The order of the low levels of LiHeH⁴⁺ (isosceles triangle with apex angle 90°, R = 1.25 bohr)

Two electrons move in the continuum around fixed nuclei: Li and H are each a distance R from He, at an angle of 90°, where R = 1.25. In atomic units Ĥ = h₁ + h₂ + 1/r₁₂, with h = −∇²/2 − 3/r_Li − 2/r_He − 1/r_H. Energies omit the nuclear repulsion, 2/1.25 + 6/1.25 + 3/1.768 ≈ 8.097. The point group is Cs, with Li at (0.66, 0, 0), He at (−0.53, −0.40, 0) and H at (−0.92, 0.79, 0). Levels are numbered 1¹A′, 2¹A′, … in each sector. How much of their order can be proved?

Bounds are rounded outwards (lower ones down, upper ones up). Gaps come from the printed numbers.

The states of h below −0.89 are counted by the eigenvalues above 1 of its Birman–Schwinger kernel. Expanding that in 1950 Sturmians, with a bound on the rest, shows that eigenvalue number 30 is at most 0.96, so there are only 29: 19×a′ + 10×a″. Gaussian orbitals |i⟩ approximate those, and 9×a′ + 3×a″ more allow for correlation. Bounds on their residuals prove h ≥ Σ eᵢ|i⟩⟨i| − 0.89(1 − P), where P projects on all 41. These are the main ones used below, with their radius about the centre of charge, their mean inverse distance from each kind of centre (which shows where they sit) and their e:

orbital | √⟨r²⟩ | ⟨1/r_Li⟩ | ⟨1/r_He⟩ | ⟨1/r_H⟩ | e
1a′ | 0.810 | 2.82 | 0.95 | 0.61 | −6.783
2a′ | 0.972 | 1.13 | 2.04 | 0.85 | −4.833
3a′ | 1.34 | 0.78 | 0.89 | 1.12 | −3.296
1a″ | 1.38 | 0.88 | 0.79 | 0.60 | −2.995
4a′ | 1.9 | 0.80 | 0.64 | 0.53 | −2.526
5a′ | 1.8 | 0.79 | 0.64 | 0.82 | −2.263

Without repulsion a configuration has its bare energy, the sum of its e. A state with an electron outside P is only known to lie above −6.783 − 0.89 = −7.673, a ceiling on every bound from these orbitals. Bazley's projection restores part of the repulsion: by Cauchy–Schwarz, 1/r₁₂ is at least the operator that is (Q r₁₂ Q)⁻¹ on a set Q of configurations and 0 elsewhere, so that replacement lowers every level. Here Q holds all 1681 products, and the true Ĥ in the same space gives upper bounds (30 s). Each gap is relative to the level's distance below the one-electron ion at −6.776.

level | leading configuration (uncertified) | its bare energy | lower | upper | gap
1¹A′ | (1a′)² 93% | −6.783 − 6.783 = −13.566 | −12.103 | −11.991 | 2.1%
1³A′ | 1a′ 2a′ over 99% | −6.783 − 4.833 = −11.616 | −10.850 | −10.827 | 0.57%
2¹A′ | 1a′ 2a′ 91% | −6.783 − 4.833 = −11.616 | −10.525 | −10.428 | 2.7%
2³A′ | 1a′ 3a′ 97% | −6.783 − 3.296 = −10.079 | −9.393 | −9.376 | 0.65%
3¹A′ | 1a′ 3a′ 95% | −6.783 − 3.296 = −10.079 | −9.332 | −9.305 | 1.1%
1³A″ | 1a′ 1a″ 97% | −6.783 − 2.995 = −9.778 | −9.049 | −9.030 | 0.84%
1¹A″ | 1a′ 1a″ 94% | −6.783 − 2.995 = −9.778 | −8.970 | −8.935 | 1.6%
3³A′ | 1a′ 4a′ 95% | −6.783 − 2.526 = −9.309 | −8.691 | −8.671 | 1.1%
4¹A′ | 1a′ 4a′ 82% | −6.783 − 2.526 = −9.309 | −8.637 | −8.601 | 2.0%
5¹A′ | (2a′)² 78% | −4.833 − 4.833 = −9.666 | −8.563 | −8.485 | 4.6%
4³A′ | 1a′ 5a′ 91% | −6.783 − 2.263 = −9.046 | −8.466 | −8.444 | 1.3%

The same calculation puts every other level at −8.399 or above, so exactly 6·1 + 5·3 = 21 states lie lower, counting each level's spin and spatial degeneracy. The proved order is 1¹A′ < 1³A′ < 2¹A′ < 2³A′ < 3¹A′ < 1³A″ < 1¹A″ < 3³A′ < 4¹A′ < 5¹A′ < 4³A′. Repulsion puts 4¹A′ below 5¹A′, although 1a′ 4a′ starts 0.357 above (2a′)².

Separate Temple–Lehmann bounds with correlated Gaussians narrow 1¹A′ to [−11.9990121, −11.9989281], 1³A′ to [−10.829164, −10.829056], 2¹A′ to [−10.43704, −10.43636] and 1³A″ to [−9.032870, −9.032095].

Where one configuration makes up at least half of both a triplet and a singlet of the same symmetry, the best of these enclosures test Hund's rule. The means are those of the pure configuration in each spin:

configuration | levels | ⟨r₁₂⟩ | ⟨1/r₁₂⟩ | singlet − triplet | lower level
1a′ 2a′ | 1³A′, 2¹A′ | 1.42, 1.18 | 0.793, 1.19 | [0.392016, 0.392804] | triplet
1a′ 3a′ | 2³A′, 3¹A′ | 1.60, 1.50 | 0.727, 0.846 | [0.044, 0.088] | triplet
1a′ 1a″ | 1³A″, 1¹A″ | 1.51, 1.38 | 0.781, 0.931 | [0.062095, 0.097870] | triplet
1a′ 4a′ | 3³A′, 4¹A′ | 1.79, 1.74 | 0.668, 0.796 | [0.034, 0.090] | triplet